A Schur complement for hard-core bosons on a strip of three triangles

The bonds ⟨ij⟩ are 1–2, 1–3, 2–3, 2–4, 3–4, 3–5, 4–5. N bosons, at most one to a site, have H = Σ [V nᵢnⱼ − t(bᵢ†bⱼ + bⱼ†bᵢ)]. Enclose the lowest eigenvalue E₀ for
  (a) N = 2; t = 2; V = 1
  (b) N = 2; t = 3 on 2–3, 3–4 and 1 elsewhere; V = −2 on 1–2, 4–5, 2 on 1–3, 3–5 and 3 elsewhere

Bounds, including intermediate ones, are rounded outwards (lower ones down, upper ones up). Percentages come from the rounded numbers as printed.

(a) No off-diagonal element is positive, so by Perron–Frobenius some ground state is nonnegative and has every symmetry. Up to the site permutation (1 5)(2 4), the amplitudes (with their weights) are ψ₁ on 11000 (2), ψ₂ on 10100 (2), ψ₃ on 10010 (2), ψ₄ on 10001 (1), ψ₅ on 01100 (2), ψ₆ on 01010 (1). The weight w counts the configurations that share an amplitude. H is symmetric for the squared norm Σ wψ², and ⟨H⟩ = Σ wψ(Hψ)/Σ wψ². On the amplitudes, H acts as
  (Hψ)₁ = ψ₁ − 2ψ₂ − 2ψ₃ − 2ψ₅
  (Hψ)₂ = −2ψ₁ + ψ₂ − 2ψ₃ − 2ψ₄ − 2ψ₅
  (Hψ)₃ = −2ψ₁ − 2ψ₂ − 2ψ₄ − 2ψ₅ − 2ψ₆
  (Hψ)₄ = −4ψ₂ − 4ψ₃
  (Hψ)₅ = −2ψ₁ − 2ψ₂ − 2ψ₃ − ψ₅ − 2ψ₆
  (Hψ)₆ = −4ψ₃ − 4ψ₅ + ψ₆

Single out ψ₅, which has the lowest diagonal entry. Call its index a, and write Hₐₖ for the coefficient of ψₖ in (Hψ)ₐ. The block Q of the other amplitudes has no positive off-diagonal element. So for any positive vector u, it exceeds the diagonal matrix of the ratios dₖ = (Qu)ₖ/uₖ by a sum of squares. Eliminating those amplitudes then proves H ≥ E, if E is below every dₖ and Σₖ HₐₖHₖₐ/(dₖ − E) ≤ Hₐₐ − E. With u = (7, 9, 12, 11, 11) the ratios are −5, −17/3, −19/3, −84/11, −37/11, and E = −8.05 passes:
  4/(−5 + 8.05) + 4/(−17/3 + 8.05) + 4/(−19/3 + 8.05) + 8/(−37/11 + 8.05) ≤ 7.0270 ≤ −1 + 8.05 = 7.05.

For an upper bound, ψ = (4, 5, 7, 6, 6, 6) has Hψ = (−32, −41, −54, −48, −50, −46) and ⟨H⟩ = (−256 − 410 − 756 − 288 − 600 − 276)/(32 + 50 + 98 + 36 + 72 + 36) = −431/54 ≤ −7.9814. Second-order perturbation theory, Hₐₐ − Σₖ HₐₖHₖₐ/(Hₖₖ − Hₐₐ), gives −1 − 2 − 2 − 4 − 4 = −13, provably too low.

Hence −8.05 ≤ E₀ ≤ −7.9814, a gap of 0.86% of the trial energy's depth below the best unsymmetrized configuration (at 0). Numerically (uncertified) E₀ ≈ −7.9888, so the lower bound has 89% of the slack.

(b) Now
  (Hψ)₁ = −2ψ₁ − 3ψ₂ − ψ₃ − ψ₅
  (Hψ)₂ = −3ψ₁ + 2ψ₂ − 3ψ₃ − ψ₄ − ψ₅
  (Hψ)₃ = −ψ₁ − 3ψ₂ − ψ₄ − ψ₅ − ψ₆
  (Hψ)₄ = −2ψ₂ − 2ψ₃
  (Hψ)₅ = −ψ₁ − ψ₂ − ψ₃ + 2ψ₅ − 3ψ₆
  (Hψ)₆ = −2ψ₃ − 6ψ₅ + 3ψ₆

Single out ψ₁. With u = (30, 31, 21, 20, 21) the ratios are −37/15, −152/31, −122/21, −21/5, −17/3, and E = −6.01 passes:
  9/(−37/15 + 6.01) + 1/(−152/31 + 6.01) + 1/(−21/5 + 6.01) ≤ 3.9960 ≤ −2 + 6.01 = 4.01.

For an upper bound, ψ = (7, 6, 6, 4, 4, 4) has Hψ = (−42, −35, −37, −24, −23, −24) and ⟨H⟩ = (−588 − 420 − 444 − 96 − 184 − 96)/(98 + 72 + 72 + 16 + 32 + 16) = −914/153 ≤ −5.9738. Second-order perturbation theory gives −2 − 9/4 − 1/2 − 1/4 = −5, provably too high.

Hence −6.01 ≤ E₀ ≤ −5.9738, a gap of 0.91% of the trial energy's depth below the best unsymmetrized configuration (at −2). Numerically E₀ ≈ −5.9760, so the lower bound has 94% of the slack.